Classical spins with compass, Dzyaloshinskii–Moriya and Kitaev terms on the simple cubic lattice, with J₁, K₁, D₁ and K₂

The infinite simple cubic lattice consists of the integer points (x, y, z), with metric R² = x² + y² + z². Each site has a classical unit vector S in three dimensions, and each pair of class 1 has the energy J₁ S·S′ + K₁(n·S)(n·S′) + D₁ n·(S×S′) and each pair of class 2 has the energy K₂ S_γS′_γ. For the separation (x, y, z) from S to S′, n is the shortest integer vector along it, and γ is the axis on which n vanishes.

class | R² | example | pairs per site
1 | 1 | (0,0,0) to (1,0,0) | 3
2 | 2 | (0,0,0) to (1,1,0) | 6

Bound the ground-state energy per site, E₀, for (J₁, K₁, D₁, K₂) = (−4, 5, 1, −1), (−3, −6, −4, 1), (−2, −6, 5, −2) and (3, 2, −6, −2).

Decimal bounds are rounded outwards (lower ones down, upper ones up). Gaps come from the printed bounds.

The Luttinger–Tisza method relaxes |S| = 1 on every site to ⟨|S|²⟩ = 1 on average. The energy is then a quadratic form in Fourier modes, so E₀ ≥ min λ(k), where λ is the lowest eigenvalue of Λ = ½ Σ M e^(ik·r), summed over the separations r, with M the matrix of a bond S·MS′. Here k·r = ux + vy + wz. The nonzero upper entries are
Λ(x,x) = J₁(cos u + cos v + cos w) + K₁ cos u + 2K₂ cos v cos w
Λ(x,y) = D₁ i sin w
Λ(x,z) = −D₁ i sin v
Λ(y,y) = J₁(cos u + cos v + cos w) + K₁ cos v + 2K₂ cos u cos w
Λ(y,z) = D₁ i sin u
Λ(z,z) = J₁(cos u + cos v + cos w) + K₁ cos w + 2K₂ cos u cos v

Symmetric points of the zone, with some exact eigenvalues, are:
k₁ = (0°, 0°, 0°): 3J₁ + K₁ + 2K₂ (×3)
k₂ = (180°, 0°, 0°): J₁ + K₁ − 2K₂ (×2), J₁ − K₁ + 2K₂
k₃ = (180°, 180°, 0°): −J₁ − K₁ − 2K₂ (×2), K₁ + 2K₂ − J₁
k₄ = (180°, 180°, 180°): 2K₂ − 3J₁ − K₁ (×3)

For (−4, 5, 1, −1), the largest singular value of M is √17 in class 1 and 1 in class 2, so term by term E₀ ≥ −3·√17 − 6·1 ≥ −18.37.
In floating point, λ = −9, −11, 1, 5 at the symmetric points. The least found is −11, at k₂. A grid of N steps along each reciprocal period misses at most B(2π/N)²/8, where B sums bounds on Λ's second derivatives in those phases. With B = 21, the grids N = 8, 64, 8192 (refined only where needed, in interval arithmetic) each have the least λ = −11, and so prove E₀ ≥ −12.7, −11.026, −11.0001, in 0.2 s.
Collinear spins with periods (1,0,0), (0,1,0), (0,0,2), pointing along [0,0,1] at (0,0,0); [0,0,−1] at (0,0,1), have energies per site, coupling by coupling, of (−4, −5, 0, −2) and E = −11. So −11.0001 ≤ E₀ ≤ −11. Relative to the size of the upper bound, the gaps were 67% (terms) and 0.00091% (Luttinger–Tisza, all from the grid and rounding).

For (−3, −6, −4, 1), the largest singular value of M is 9 in class 1 and 1 in class 2, so term by term E₀ ≥ −3·9 − 6·1 = −33.
Here λ = −13, −11, −1, 17 at the symmetric points. The least found is −16.1231, at k = (76°, 0°, 0°). With B = 27, the grids N = 8, 64, 8192 have the least λ = −16, −16.1182, −16.1231, and so prove E₀ ≥ −18.1, −16.151, −16.1232, in 0.5 s.
Coplanar spins, optimized in the 5-site cell with periods (1,0,0), (0,1,0), (0,0,5) (directions not listed), have energies (−6.92705, −6, −3.80423, 0.61803) and E ≤ −16.1132. Coplanar spins at azimuth k·r on the site at r, with k = (76°, 0°, 0°), all at polar angle 90° (as whenever none is given), turning right-handedly about (1,0,0) and averaged over a common phase, have energies (−6.72577, −6, −3.88118, 0.48384) and E ≤ −16.1231. So −16.1232 ≤ E₀ ≤ −16.1231. The gaps were 105% (terms) and 0.00062% (Luttinger–Tisza, all from the grid and rounding).

For (−2, −6, 5, −2), the largest singular value of M is 8 in class 1 and 2 in class 2, so term by term E₀ ≥ −3·8 − 6·2 = −36.
Here λ = −16, −4, −8, 8 at the symmetric points. The least found is −17.8341, at k = (29.7°, 29.7°, 0°). With B = 33, the grids N = 8, 64, 8192 have the least λ = −17.7782, −17.8295, −17.83408, and so prove E₀ ≥ −20.4, −17.870, −17.8341, in 4 s.
Coplanar spins, optimized in the 8-site cell with periods (1,0,0), (0,1,0), (0,0,8) (directions not listed), have energies (−5.4142, −6, −3.5355, −2.8284) and E ≤ −17.7781. Coplanar spins with k = (−29.5°, 29.5°, 0°), turning right-handedly about (1,−1,0) and averaged over a common phase, have energies (−5.481423, −5.611067, −3.481960, −3.255749) and E ≤ −17.8301. So −17.8341 ≤ E₀ ≤ −17.8301. The gaps were 102% (terms) and 0.022% (Luttinger–Tisza).

For (3, 2, −6, −2), the largest singular value of M is √45 in class 1 and 2 in class 2, so term by term E₀ ≥ −3·√45 − 6·2 ≥ −32.13.
Here λ = 7, −3, −5, −15 at the symmetric points. The least found is −17.7225, at k = (149.9°, 149.9°, 149.9°). With B = 39, the grids N = 8, 64, 8192 have the least λ = −17.3652, −17.7127, −17.72247, and so prove E₀ ≥ −20.4, −17.760, −17.7225, in 0.9 s.
Coplanar spins, optimized in the 7-site cell with periods (1,0,1), (0,1,1), (2,2,−3) (directions not listed), have energies (−8.10872, −1.80194, −4.50905, −3.24698) and E ≤ −17.6666. Coplanar spins with k = (149.9°, 149.9°, 149.9°), turning right-handedly about (1,1,1) and averaged over a common phase, have energies (−7.78636, −1.73030, −5.21185, −2.99395) and E ≤ −17.7224. So −17.7225 ≤ E₀ ≤ −17.7224. The gaps were 81% (terms) and 0.00056% (Luttinger–Tisza, all from the grid and rounding).